Quantum free energy of scalar vibrations on a two-dimensional net with coordination 4 at T = 1/4

The infinite net has sites A and B in each cell (r₁,r₂). The bonds are A–B, A–B(−1,0), A–B(0,−1), A–B(0,1) and their translates, where a bare letter means cell 0. Each site has one displacement u, with mass 2 on A and 1 on B and a pinning energy (1/2)u². Bonds have energy ½κ(u − u′)², with κ = 1 on every bond. With ħ and Boltzmann's constant 1, bound W, the excess of the quantum over the classical free energy per mode.

Bounds are rounded outwards (lower ones down, upper ones up), and the gaps between them come from the printed numbers.

W is the mean of g = T ln(sinh y/y), y = 2√x, over the eigenvalues x = ω² of D, the matrix of force constants with each row divided by the mass of its site. As a sum of T ln(1 + x/ν²) over Matsubara frequencies ν, g(x) has derivatives of alternating sign. The absolute entries of D map the site weights (1, 2) to (13/2, 14), at most 7 times as much, so x ≤ 7, and pinning gives x ≥ 1/2.

Site A has four springs to mass 1, so Dᵢᵢ = 5/2 and (D²)ᵢᵢ = (5/2)² + 4×1/2 = 33/4.
Site B has four springs to mass 2, so Dᵢᵢ = 5 and (D²)ᵢᵢ = 5² + 4×1/2 = 27.

For k = 0, 1, …, the moments mₖ = ⟨xᵏ⟩ begin 1, 15/4, 141/8, 1485/16, 16481/32, 187725/64, 2171865/128, 25420725/256. The means of (7 − x)xᵏ begin 13/4, 69/8, 489/16, 4309/32, 43009/64, 456285/128. Those of (x − 1/2)xᵏ begin 13/4, 63/4, 84, 3749/8, 42811/16, 496035/32, and with both factors 7, 105/4, 955/8, 9675/16.

A Gauss, Radau or Lobatto rule replaces the spectrum by a few weighted nodes with the same moments up to order K, fixing none, one or both ends of x's range as nodes. The others are the roots of a polynomial that is orthogonal under the weight which vanishes at those ends. The rule integrates a Hermite interpolant of g, whose remainder has one sign, so rules with a node at 1/2 give lower bounds and the others upper bounds.
K = 1: Lobatto gives (1/2) g(1/2) + (1/2) g(7) ≈ 0.0392 + 0.3665, so W ≥ 0.405.
   Gauss gives g(15/4), so W ≤ 0.457.
K = 2: Radau gives (57/226) g(1/2) + (169/226) g(63/13) ≈ 0.01977 + 0.41638, so W ≥ 0.4361.
   Radau gives (169/226) g(69/26) + (57/226) g(7) ≈ 0.25843 + 0.18489, so W ≤ 0.4434.
K = 3: Lobatto gives (57/338) g(1/2) + (112/169) g(15/4) + (57/338) g(7) ≈ 0.0132 + 0.3024 + 0.1236, so W ≥ 0.4392.
   Gauss, from the roots of 2x² − 15x + 21, gives 0.5000 g((15 − √57)/4) + 0.5000 g((15 + √57)/4) ≈ 0.1285 + 0.3122, so W ≤ 0.4407.
K = 4: Radau, from the roots of 798x² − 6401x + 10395, gives (228/3697) g(1/2) + 0.481784 g(2.26165) + 0.45654 g(5.7597) ≈ 0.00483 + 0.14586 + 0.28968, so W ≥ 0.44037.
   Radau, from the roots of 798x² − 5569x + 7275, gives 0.4565444 g(1.740346) + 0.48178 g(5.2384) + (228/3697) g(7) ≈ 0.110710 + 0.284624 + 0.045209, so W ≤ 0.44055.
K = 5: Lobatto, from the roots of 14x² − 105x + 155, gives (2/53) g(1/2) + 0.46226415 g(2.0205286) + 0.46226415 g(5.4794714) + (2/53) g(7) ≈ 0.0029582 + 0.1272997 + 0.2825323 + 0.0276625, so W ≥ 0.440452.
   Gauss, from the roots of 456x³ − 5130x² + 17101x − 16035, gives 0.380178 g(1.58544) + 0.239644 g(15/4) + 0.380178 g(5.91456) ≈ 0.085069 + 0.109360 + 0.246062, so W ≤ 0.440491.
K = 6: Radau, from the roots of 17420x³ − 228308x² + 912641x − 1033745, gives 0.02922 g(1/2) + 0.445207 g(1.91918) + 0.3113953 g(4.988494) + 0.2141782 g(6.198412) ≈ 0.0022906 + 0.1173696 + 0.1772613 + 0.1435440, so W ≥ 0.440465.
   Radau, from the roots of 8710x³ − 81821x² + 213823x − 158900, gives 0.214178 g(1.30159) + 0.31139526 g(2.5115056) + 0.4452074 g(5.580822) + 0.0292192 g(7) ≈ 0.0403285 + 0.1028416 + 0.2758852 + 0.0214193, so W ≤ 0.440475.

Gaps are relative to the last row's midpoint, W ≈ 0.440.
K | W ≥ | W ≤ | gap/W
6 | 0.4404655 | 0.4404746 | 0.0021%
7 | 0.4404688 | 0.4404711 | 0.00052%
8 | 0.44047045 | 0.44047080 | 8.0×10⁻⁵%
These rules and 20 exact moments took 0.04 s. The Wigner–Kirkwood series begins 5/8 − 47/120 + 11/21 − 16481/18900 ≈ −0.1149, with growing terms from the second on. At K = 8, knowing only x ≤ 14 gives W ≤ 0.44047092, and having no ceiling W ≤ 0.44047106, which multiply the gap by 1.3 and 1.7. A floor of 0 in place of 1/2 gives W ≥ 0.44047032, which multiplies it by 1.4.

The derivatives of √x and ln x alternate too, so the K = 8 rules put the zero-point energy per mode at 0.933285 ≤ ⟨ω⟩/2 ≤ 0.933338. Applied to T ln(2 sinh y), which includes the classical T ln(ω/T), they give the whole free energy per mode, 0.932496 ≤ f ≤ 0.932588.